A Landau-level droplet of 20 bosons at L = 38 with contact repulsion: bounds from smaller clusters

20 bosons in the plane are restricted to one Landau level, with orbitals of angular momentum 0, 1, 2, … and total angular momentum L = 38, which leaves 24,803 states. A pair of relative angular momentum m (even) has the energy V_m = 1 at m = 0 and 0 beyond. Bound the least interaction energy E.

After allowing for any numerical error, bounds are rounded outwards (lower ones down, upper ones up), the certificate's constant down, and the first term of each S(x) up. Gaps come from the printed numbers.

The energy is Σ V_m n_m, where n_m ≥ 0 is the mean number of pairs with that m, so conditions on the n_m bound it from below. The m of the 190 pairs sum to 20/2 times the part of L that isn't in the centre of mass, so Σ m n_m ≤ 20·38/2 = 380, a mean m ≤ 2. That allows n₂ = 190, so it gives only E ≥ 0.

The guiding-centre structure factor at wave number √x is a mean square. Averaged over directions, that says S(x) = 10 exp(x/2) + Σ n_m L_m(x) ≥ 0, with Laguerre's L_m. With the first term rounded up, that optimum has S(1.5) ≈ 21.18 + 190·(−0.875) ≈ −145.1. Imposing it at 19 points up to x = 5 gives 57.45, at n₀ ≈ 57.45, n₂ ≈ 103.82 and n₆ ≈ 28.73 (rounded afterwards). The rounded certificate is V_m ≥ 0.604 − 0.129 m + 0.396 L_m(1.5) for m = 0, 2, …, 38, so E ≥ 190·0.604 − 0.129·380 − 0.396·21.18 ≥ 57.35. The unrounded certificate, which isn't printed, proves the stronger 57.45.

Clusters give another bound. Let e_k(M) be the least energy of k particles with angular momentum M. Any k of the 20 have the same energy per pair as the whole, and a mean internal M ≤ 38(k − 1)/19, so the lower convex hull of e_k over all M ≤ 38 bounds that energy. Only M near the mean are listed, but the hull also takes in the others, bounded by diagonalization or by the hull for k − 1.
k = 3, mean M ≤ 4: for M = 0 to 9, e₃ ≥ 3, 3, 1.5, 0.75, 0.75, 0.75, 0, 0, 0, 0. The one internal state at M = 3 has (3 V₀ + 9 V₂)/4. The hull rests on M = 3 and 6, so E ≥ (190/3)·[(2/3)·0.75 + (1/3)·0] ≥ 31.66.
k = 4, mean M ≤ 6: for M = 1 to 11, e₄ ≥ 5.9999, 4, 3, 2, 1.9999, 1.3818, 1.3749, 0.6635, 0.6635, 0.6635, 0.6635. The hull rests on M = 4 and 8, so E ≥ (190/6)·[(1/2)·2 + (1/2)·0.6635] ≥ 42.17.
k = 5, mean M ≤ 8: for M = 3 to 13, e₅ ≥ 6.25, 5, 3.75, 3.7499, 3.547, 2.3764, 2.2579, 1.8005, 1.8005, 1.2296, 1.2296. The hull rests on M = 8, so E ≥ (190/10)·2.3764 ≥ 45.15.
k = 6, mean M ≤ 10: for M = 5 to 15, e₆ ≥ 7.5, 6, 5.9999, 5.2123, 4.5863, 3.87, 3.8344, 3.1281, 3.1281, 2.6938, 2.1429. The hull rests on M = 10, so E ≥ (190/15)·3.87 ≥ 49.02.
k = 7, mean M ≤ 12: for M = 7 to 17, e₇ ≥ 8.75, 8.7499, 8.1539, 6.9697, 6.4215, 5.7553, 5.7553, 4.9103, 4.4471, 4.4471, 3.9812. The hull rests on M = 12, so E ≥ (190/21)·5.7553 ≥ 52.07.
k = 8, mean M ≤ 14: for M = 9 to 19, e₈ ≥ 11.9999, 11.2385, 10.0995, 9.2296, 8.8555, 7.9276, 7.673, 7.0568, 6.7422, 5.9678, 5.9678. The hull rests on M = 14, so E ≥ (190/28)·7.9276 ≥ 53.79.

From above, the best single configuration, in the orbitals 1¹⁶ 5² 6² (exponents are occupations), has n₀, n₂, …, n₁₄ ≈ 71.78, 84.58, 13.27, 19.11, 0.51, 0.53, 0.23, 0 and, from all its unrounded n_m, E ≤ 71.78. Diagonalization gives 61.98, 88.67, 18.22, 19.65, 1.45, 0.02, 0.004, 1×10⁻⁵ and E ≤ 61.98.
bound | largest matrix | E ≥ | gap/61.98 | time
pairs | 1 | 0.00 | 100% | –
pairs and S(x) | 1 | 57.45 | 7.3% | 10 ms
k = 3 | 12 | 31.66 | 49% | 10 ms
k = 4 | 27 | 42.17 | 32% | 10 ms
k = 5 | 57 | 45.15 | 27% | 20 ms
k = 6 | 110 | 49.02 | 21% | 30 ms
k = 7 | 201 | 52.07 | 16% | 40 ms
k = 8 | 764 | 53.79 | 13% | 0.3 s

For L = 35 to 40, the best of these methods, rerun at each L (reaching k = 8, 8, 8, 8, 7 and 7, with clusters capped at 1,600 states), put E in [61.31, 66.43], [60.02, 64.35], [58.73, 63.71], [57.45, 61.98], [56.16, 60.98], [54.87, 59.54].